Cutting a sawtooth ring of 6 triangles into fragments: lower bounds in the Hubbard model

The 12 sites have one orbital each, and the 18 bonds are 1–2–3–4–5–6, 1–6, 1–7, 1–8, 2–7, 2–9, 3–9, 3–10, 4–10, 4–11, 5–11, 5–12, 6–8 and 6–12. The Hamiltonian is H = −t Σ hᵢⱼ + U Σ nᵢ↑nᵢ↓, where hᵢⱼ = Σσ (c†ᵢσ cⱼσ + h.c.) hops along a bond. Here t = 1 and U = 8, so energies are in units of t.

We bound E₀, the lowest energy of this finite lattice model with 11 electrons, using interacting pieces of at most five sites.

Bounds are rounded outwards (lower ones down, upper ones up), unless marked “about”. Gaps and percentages come from the printed numbers.

From above, the best determinant found gives −5.412 and a Lanczos vector of spin 1/2 over 731,808 determinants gives E₀ ≤ −7.602, with a hopping energy of −11.5. For a lower bound, put xᵢ = nᵢ − 1 and qᵢ = xᵢ²/2. Since Σxᵢ = −1, the on-site terms equal 8Σqᵢ − 4, and any multiple μ(Σxᵢ + 1) can be subtracted. If H is cut into pieces, E₀ is at least the sum of their lowest eigenvalues, each taken over all electron numbers N and spins S (Anderson's bound).

Start with the triangles. Each term is shared equally among those of the six pieces that contain it. Here μ = −1.2, which leaves a constant of −2.8. Like pieces share a row.

piece | how many | N, S | energy ≥
−(h₁₂ + h₁₇ + h₂₇) + 4(q₁ + q₂) + 8q₇ + 0.6(x₁ + x₂) + 1.2x₇ | 6 | 2, 0 | −1.184

So E₀ ≥ −2.8 − 6×1.184 = −9.904.

The next table tunes the shares, then adds a free-electron piece that spans the whole graph (its minimum is −Σ|one-electron levels|), and then lets overlapping pieces trade terms Sᵢ·Sⱼ, xᵢxⱼ and longer hops that cancel in the sum. Each entry has its own tuned μ. A piece that lies inside a larger one is dropped.

pieces | how many | sites in each | equal | tuned | free piece | trades | gap/hopping energy | seconds
bonds | 18 | 2 | −19.94 | −19.93 | −15.00 | −15.00 | 64% | 0.3
stars (a site and its neighbours) | 6 | 5 | −8.87 | −8.26 | −8.26 | −8.25 | 5.6% | 1.0
connected triples | 30 | 3 | −14.32 | −9.47 | −9.47 | −9.45 | 16% | 1
triangles | 6 | 3 | −9.64 | −9.64 | −9.58 | −9.58 | 17% | 0.2
connected sets of four | 48 | 4 | −13.10 | −8.96 | −8.96 | −8.93 | 12% | 2.2

For the stars, the three steps remove 48%, 0% and 1% of the equal shares' gap. Without the free piece, the tuned bonds do worse than simply dropping U, which gives about −18.16.

Here is a whole certificate on the stars, with the shares from the column “tuned” rounded. Here μ = −1.05, which leaves a constant of −2.95. Copies are images under the symmetries of H. A piece's slack is its mean in the symmetry-averaged trial state less its bound.

piece | copies | N, S | energy ≥ | slack
−0.5(h₁₂ + h₂₃) − 0.3(h₁₇ + h₃₉) − 0.7(h₂₇ + h₂₉) + 1.2(q₁ + q₃) + 5.6q₂ + 4(q₇ + q₉) + 0.05(x₁ + x₃) + 0.95x₂ + 0.525(x₇ + x₉) | 6 | 5, 1/2 | −0.888 | 0.113

So E₀ ≥ −2.95 − 6×0.888 = −8.278. The best entry in the table of all the cuts gives −8.25 ≤ E₀ ≤ −7.602.